Weighted Anderson clusters for the spin-(½, ½, 1, ½, ½) Heisenberg kagome strip

Each cell n ∈ ℤ has spins aₙ, bₙ, cₙ, dₙ and fₙ of lengths ½, ½, 1, ½ and ½ (ħ = 1), and

H = Σₙ [aₙ·cₙ + bₙ·cₙ + cₙ·dₙ + cₙ·fₙ + aₙ·dₙ + bₙ·fₙ + 0.5 (dₙ·aₙ₊₁ + fₙ·bₙ₊₁)].

Bound the ground-state energy per cell, e, by sharing each coupling among its copies in a finite cluster, equally and then optimally.

Gaps come from the printed, rounded bounds.

If the translates of K add up to H, then e is at least K's lowest level. All bounds are verified and rounded outwards. On the consecutive sites a₁, b₁, c₁, d₁, f₁, a₂, b₂ (written a₁…b₂), equal shares give

K = a₁·c₁ + b₁·c₁ + c₁·d₁ + c₁·f₁ + a₁·d₁ + b₁·f₁ + (1/2) (d₁·a₂ + f₁·b₂).

The sectors of K begin at −3.0621 for total spin 0 (9 multiplets), −2.848 for 1 (19), −2.337 for 2 (15), −0.304 for 3 (6) and 2.75 for 4 (1). So e ≥ −3.063.

On a₁…c₂, equal shares give

K = (1/2) (a₁·c₁ + a₂·c₂ + b₁·c₁ + b₂·c₂ + d₁·a₂ + f₁·b₂) + c₁·d₁ + c₁·f₁ + a₁·d₁ + b₁·f₁.

The lowest sectors of K begin at −3.2705 for total spin 0 (19 multiplets), −3.139 for 1 (43), −2.667 for 2 (40) and −1.730 for 3 (22). So e ≥ −3.271.

The lowest multiplet has ⟨a₁·c₁⟩ = −0.14 and ⟨a₂·c₂⟩ = −0.97; ⟨b₁·c₁⟩ = −0.14 and ⟨b₂·c₂⟩ = −0.97. To first order, moving part of a positive coupling to a copy with a higher mean raises the level. Optimizing and rounding gives

K = 0.8 a₁·c₁ + 0.2 a₂·c₂ + 0.8 b₁·c₁ + 0.2 b₂·c₂ + c₁·d₁ + c₁·f₁ + a₁·d₁ + b₁·f₁ + 0.5 d₁·a₂ + 0.5 f₁·b₂.

The lowest sectors of K begin at −2.902 for total spin 0, −2.9062 for 1, −2.536 for 2 and −1.928 for 3. So e ≥ −2.907. This cluster's −2.906 in the table below uses the shares before rounding.

Matrix-product states of bond dimension χ give e ≤ −2.599 (χ = 2), −2.819 (χ = 4), −2.851 (χ = 8) and −2.857 (χ = 16 to 48). For 12 of the 24 clusters tried, picked by their results, the table has the lower bound with equal shares, that level's total spin, and the bound with optimized shares. A gap is the distance to −2.857 as a fraction of |e| ≈ 2.857.

cluster | spins | states | equal shares | total spin | gap | optimized | gap | time
a₁…b₂ | 7 | 192 | −3.063 | 0 | 7.2% | −3.063 | 7.2% | 0.02 s
d₁…a₃ | 8 | 384 | −2.969 | ½ | 3.9% | −2.969 | 3.9% | 0.02 s
f₁…b₃ | 8 | 384 | −2.969 | ½ | 3.9% | −2.969 | 3.9% | 0.02 s
a₁…c₂ | 8 | 576 | −3.271 | 0 | 14% | −2.906 | 1.7% | 0.04 s
b₁…d₂ | 8 | 576 | −3.196 | 1 | 12% | −3.172 | 11% | 0.03 s
c₁…f₂ | 8 | 576 | −3.271 | 0 | 14% | −2.906 | 1.7% | 0.04 s
d₁…b₃ | 9 | 768 | −2.898 | 1 | 1.4% | −2.898 | 1.4% | 0.02 s
c₁…b₃ | 10 | 2304 | −3.481 | 0 | 22% | −2.898 | 1.4% | 0.2 s
d₁…c₃ | 10 | 2304 | −3.481 | 0 | 22% | −2.898 | 1.4% | 0.2 s
b₁…b₃ | 11 | 4608 | −3.168 | ½ | 11% | −2.892 | 1.2% | 0.4 s
a₁…b₃ | 12 | 9216 | −2.897 | 1 | 1.4% | −2.876 | 0.67% | 0.6 s
d₁…a₄ | 13 | 18432 | −2.917 | ½ | 2.1% | −2.875 | 0.63% | 2 s

So −2.875 ≤ e ≤ −2.857. The lower bound comes from the row d₁…a₄, by a separate certificate that is not printed. The cluster b₁…d₂, which cuts a₁·c₁, a₁·d₁, f₀·b₁ on the left and c₂·f₂, b₂·f₂, d₂·a₃ on the right, leaves an optimized gap of 0.315, which is 6.4 times the 0.049 of c₁…f₂, which cuts a₁·c₁, b₁·c₁, a₁·d₁, b₁·f₁ on the left and d₂·a₃, f₂·b₃ on the right. On d₁…c₃ optimizing gains 0.583. With the rest kept equal, reweighting aₙ·cₙ and bₙ·cₙ alone recovers over 99.9% of the unrounded gain; dₙ·aₙ₊₁ and fₙ·bₙ₊₁ alone, 36% (separate gains need not add up).

On d₁…a₄, the rounded shares below, listed from left to right, prove e ≥ −2.876. This cluster's −2.875 in the table above uses the shares before rounding. At the optimum, some state of the lowest level gives all copies of a term one mean. The means are uncertified.

term | copies' means at equal shares | new shares | common mean at the optimum | trial state
aₙ·cₙ | −0.72, −0.72 | 0.64, 0.36 | −0.681 | −0.686
bₙ·cₙ | −0.54, −0.66 | 0.64, 0.36 | −0.679 | −0.686
cₙ·dₙ | −0.77, −0.54 | 0.73, 0.27 | −0.695 | −0.686
cₙ·fₙ | −0.67, −0.84 | 0.73, 0.27 | −0.696 | −0.686
aₙ·dₙ | 0.18, 0.10 | 0.67, 0.33 | 0.145 | 0.141
bₙ·fₙ | 0.08, 0.19 | 0.67, 0.33 | 0.145 | 0.141
dₙ·aₙ₊₁ | −0.39, −0.31, −0.60 | 0.14, 0.35, 0.01 | −0.414 | −0.396
fₙ·bₙ₊₁ | −0.58, −0.39 | 0.14, 0.36 | −0.414 | −0.396

With coupling J on dₙ·aₙ₊₁ and fₙ·bₙ₊₁, the cluster a₁…c₂ has these rounded best shares. The upper bounds use χ ≤ 16.

J | equal-share bound | shares of aₙ·cₙ | bₙ·cₙ | e ≥ | e ≤
0.25 | −3.223 | 0.9, 0.1 | 0.9, 0.1 | −2.696 | −2.668
0.75 | −3.356 | 0.75, 0.25 | 0.75, 0.25 | −3.137 | −3.063
1 | −3.480 | 0.7, 0.3 | 0.7, 0.3 | −3.382 | −3.286
1.5 | −3.910 | 0.56, 0.44 | 0.56, 0.44 | −3.891 | −3.774